Temple's inequality for a quadratic-plus-quartic potential in five dimensions

(a) A particle in five dimensions has H = −∇² + V with V = r⁴/20 + r²/2 (ħ²/2m = 1). E₀ is its lowest energy with angular momentum ℓ = 1. Enclose E₀ from the mean and variance of H in simple states, with a proved bound on the next level.
(b) As in (a), with V = r⁴/5 + r²/2.
(c) As in (a), with V = r⁴/2 + r²/2.

Bounds are rounded outwards (lower ones down, upper ones up), and energy variances are rounded up. Gaps and percentages come from the rounded numbers as printed.

(a) Writing ψ = rYf(r), with Y a spherical harmonic, makes f a radial function in 7 dimensions, with ∇²f = f″ + 6f′/r and weight r⁶.

Let E₁ be the next level in this sector. The harmonic potential V₀ = r² has levels eₙ = 4n + 7. Since
  V − V₀ + 5/4 = r⁴/20 − r²/2 + 5/4 = (1/20)(r² − 5)² ≥ 0
min–max gives E₁ ≥ 11 − 5/4 = 39/4.

If E₁ ≥ ρ, then (H − E₀)(H − ρ) ≥ 0, so a state of mean energy η < ρ and variance σ² gives Temple's bounds η − σ²/(ρ − η) ≤ E₀ ≤ η. Take ρ = 39/4.

For f = φ = e^(−r²/2), (H − 7)f = (r⁴/20 − r²/2)φ. Averaging over the normalized φ², ⟨rⁿ⁺²⟩/⟨rⁿ⟩ = (n + 7)/2, so ⟨r²⟩ = 7/2, ⟨r⁴⟩ = 63/4, ⟨r⁶⟩ = 693/8 and ⟨r⁸⟩ = 9009/16. Then
  (f, (H − 7)f) = ⟨r⁴/20 − r²/2⟩ = 63/80 − 7/4 = −77/80
  ‖(H − 7)f‖² = ⟨r⁸/400 − r⁶/20 + r⁴/4⟩ = 9009/6400 − 693/160 + 63/16 = 6489/6400
so η = 7 − 77/80 = 483/80 and σ² = 6489/6400 − (77/80)² = 7/80. Thus E₀ ≥ 483/80 − (7/80)/(39/4 − 483/80) > 6.0139.

So 6.0139 ≤ E₀ ≤ 6.0375, a gap of 0.39% of the height above the bottom of the well. Numerically (uncertified) E₀ ≈ 6.02630. On the same scale the lower bound misses it by 0.21%, and the upper by 0.19%. By Eckart's inequality this state has a squared overlap of at least (ρ − η)/(ρ − E₀) ≥ (297/80)/(39/4 − 6.0139) ≥ 0.9936 with the true one.

(b) The harmonic potential V₀ = 9r²/4 has levels eₙ = (3/2)(4n + 7). Since
  V − V₀ + 23/6 = r⁴/5 − 7r²/4 + 23/6 = (1/5)(r² − 35/8)² + 1/192 ≥ 0
min–max gives E₁ ≥ 33/2 − 23/6 = 38/3.

Take ρ = 38/3.

For f = φ = e^(−7r²/10), (H − 49/5)f = (r⁴/5 − 73r²/50)φ. Averaging over the normalized φ², ⟨rⁿ⁺²⟩/⟨rⁿ⟩ = 5(n + 7)/14, so ⟨r²⟩ = 5/2, ⟨r⁴⟩ = 225/28, ⟨r⁶⟩ = 12375/392 and ⟨r⁸⟩ = 804375/5488. Then
  (f, (H − 49/5)f) = ⟨r⁴/5 − 73r²/50⟩ = 45/28 − 73/20 = −143/70
  ‖(H − 49/5)f‖² = ⟨r⁸/25 − 73r⁶/125 + 5329r⁴/2500⟩ = 32175/5488 − 7227/392 + 47961/2800 = 312507/68600
so η = 49/5 − 143/70 = 543/70 and σ² = 312507/68600 − (143/70)² < 0.383. Thus E₀ ≥ 543/70 − 0.383/(38/3 − 543/70) > 7.679.

So 7.679 ≤ E₀ ≤ 7.758, a gap of 1.0% of the height above the bottom of the well. Numerically (uncertified) E₀ ≈ 7.7214. On the same scale the lower bound misses it by 0.55%, and the upper by 0.47%. By Eckart's inequality this state has a squared overlap of at least (ρ − η)/(ρ − E₀) ≥ (1031/210)/(38/3 − 7.679) ≥ 0.984 with the true one.

(c) The harmonic potential V₀ = 4r² has levels eₙ = 2(4n + 7). Since
  V − V₀ + 49/8 = r⁴/2 − 7r²/2 + 49/8 = (1/2)(r² − 7/2)² ≥ 0
min–max gives E₁ ≥ 22 − 49/8 = 127/8.

Take ρ = 127/8.

For f = φ = e^(−7r²/8), (H − 49/4)f = (r⁴/2 − 41r²/16)φ. Averaging over the normalized φ², ⟨rⁿ⁺²⟩/⟨rⁿ⟩ = 2(n + 7)/7, so ⟨r²⟩ = 2, ⟨r⁴⟩ = 36/7, ⟨r⁶⟩ = 792/49 and ⟨r⁸⟩ = 20592/343. Then
  (f, (H − 49/4)f) = ⟨r⁴/2 − 41r²/16⟩ = 18/7 − 41/8 = −143/56
  ‖(H − 49/4)f‖² = ⟨r⁸/4 − 41r⁶/16 + 1681r⁴/256⟩ = 5148/343 − 4059/98 + 15129/448 = 161577/21952
so η = 49/4 − 143/56 = 543/56 and σ² = 161577/21952 − (143/56)² < 0.84. Thus E₀ ≥ 543/56 − 0.84/(127/8 − 543/56) > 9.560.

So 9.560 ≤ E₀ ≤ 9.697, a gap of 1.4% of the height above the bottom of the well. Numerically (uncertified) E₀ ≈ 9.6490. On the same scale the lower bound misses it by 0.92%, and the upper by 0.50%. By Eckart's inequality this state has a squared overlap of at least (ρ − η)/(ρ − E₀) ≥ (173/28)/(127/8 − 9.56) ≥ 0.978 with the true one.